Quantum free energy of a tilted quartic well at T = 1/2

With ħ and Boltzmann's constant 1, H = p²/2 + V on the whole line, and V = (1/10)x⁴ + 4x. Bound F = −T ln Z, where Z = tr e^(−H/T).

Bounds are rounded outwards (lower ones down, upper ones up), and the gaps between them come from the printed numbers, unless stated otherwise.

Take a Gaussian state centred at −41/20 with variances 9/40 in x and 7/6 in p. By Wick, ⟨x⁴⟩ ≈ 23.4863, so ⟨H⟩ ≈ 0.58333 + 2.34863 − 8.20000 ≈ −5.2680. The variances' product is (n + ½)² = 21/80, and that Bose occupation n gives the entropy S = (n + 1)ln(n + 1) − n ln n ≈ 0.0667. Any state has ⟨H⟩ − TS ≥ F (Gibbs–Bogoliubov), so F ≤ −5.3013.

Oscillator states |n⟩ of frequency 7/3 about −31/15 have ⟨H⟩ ≈ 0.027551n² + 2.2925n − 5.2962, whose lowest values are −5.296, −2.976, −0.601, 1.829, 4.315. By Peierls's inequality their Boltzmann factors sum to at most Z, so all those with n ≤ 39 together give F ≤ −5.3010.

From below, V = (14/15)x² + 4x − 98/45 + P with P = (1/10)(x² − 14/3)² ≥ 0. Dropping P lowers every level, and leaves a harmonic well with floor −2036/315 at −15/7 and ω² = 28/15. The floor plus T ln(2 sinh(ω/2T)), about −6.4635 + 0.6495, gives F ≥ −5.8140.

Golden–Thompson, tr e^(A+B) ≤ tr e^A e^B, puts F above its classical value: Z ≤ √(T/2π) ∫e^(−V/T). The first factor is 0.28209, and interval arithmetic puts the integral at most 312395, so F ≥ −5.6933. Keeping ω²(x + 21/10)²/2 with the kinetic energy, for ω = 9/5, Mehler's kernel gives Z ≤ √(ω/(2π sinh(ω/T))) ∫exp((κ(x + 21/10)² − V)/T) with κ = ω²/2 − Tω tanh(ω/2T) ≈ 0.7679. The first factor is 0.12517, and with κ unrounded the integral is at most 376270, so F ≥ −5.3800.

Jensen's inequality for paths about their centroid (Feynman–Hibbs) smears V with variance 1/(12T) = 1/6 into (1/10)x⁴ + (1/10)x² + 4x + 1/120. The same formula then bounds Z from below, with an integral of at least 127734, so F ≤ −5.2460. Binding paths to their centroid with frequency ω = 7/3 (Feynman–Kleinert) cuts the variance to v = (T/ω²)(u coth u − 1) ≈ 0.126517, where u = ω/2T, and adds T ln(sinh u/u) − ω²v/2 ≈ 0.04731. The potential is then about 0.1x⁴ + 0.07591x² + 4x + 0.05211. Unrounded, it gives an integral of at least 143729, so F ≤ −5.3050.

Another split, picked for its gap in a larger basis, is V = (7/5)x² + 4x − 49/10 + P with P = (1/10)(x² − 7)². Now keep P, and let Π project on the harmonic well's lowest states. The levels of ΠHΠ bound F from above. Replacing P by the smaller PΠ(ΠPΠ)⁻¹ΠP (Bazley–Fox) bounds it from below, and changes only finitely many harmonic levels, so the rest sum exactly. Gaps are relative to the estimated mean energy above V's minimum, Δ ≈ 1.19.
states | F ≥ | F ≤ | gap/Δ | time
2 | −5.379 | −5.170 | 18% | <0.01 s
4 | −5.315 | −5.290 | 2.1% | <0.01 s
6 | −5.30865 | −5.30780 | 0.071% | <0.01 s
8 | −5.30848 | −5.30832 | 0.013% | <0.01 s
12 | −5.3084551 | −5.3084534 | 0.00014% | <0.01 s
16 | −5.3084548 | −5.3084546 | 1.7×10⁻⁵% | <0.01 s
With 8 states the first levels lie in [−5.3027, −5.3025], [−3.071, −3.068], [−0.98, −0.95], [1.00, 1.04], [2.86, 2.95]. With the first split, 12 states would leave an unrounded gap of 0.00045% of Δ.

These are the bounds on F over a range of temperatures, with each simple method's parameters chosen anew.
T | harmonic: F ≥ | classical: F ≥ | Mehler: F ≥ | 16 states | Gaussian: F ≤ | Peierls: F ≤ | Hibbs: F ≤ | Kleinert: F ≤
2 | −7.152 | −6.236 | −6.153 | [−6.131, −6.130] | −6.060 | −6.061 | −6.128 | −6.129
1 | −6.072 | −5.630 | −5.448 | [−5.419, −5.418] | −5.399 | −5.399 | −5.408 | −5.416
1/2 | −5.814 | −5.694 | −5.380 | [−5.309, −5.308] | −5.301 | −5.301 | −5.246 | −5.305
1/4 | −5.779 | −5.904 | −5.476 | [−5.303, −5.302] | −5.295 | −5.296 | −5.015 | −5.297
1/8 | −5.778 | −6.097 | −5.581 | [−5.303, −5.302] | −5.295 | −5.296 | −4.367 | −5.296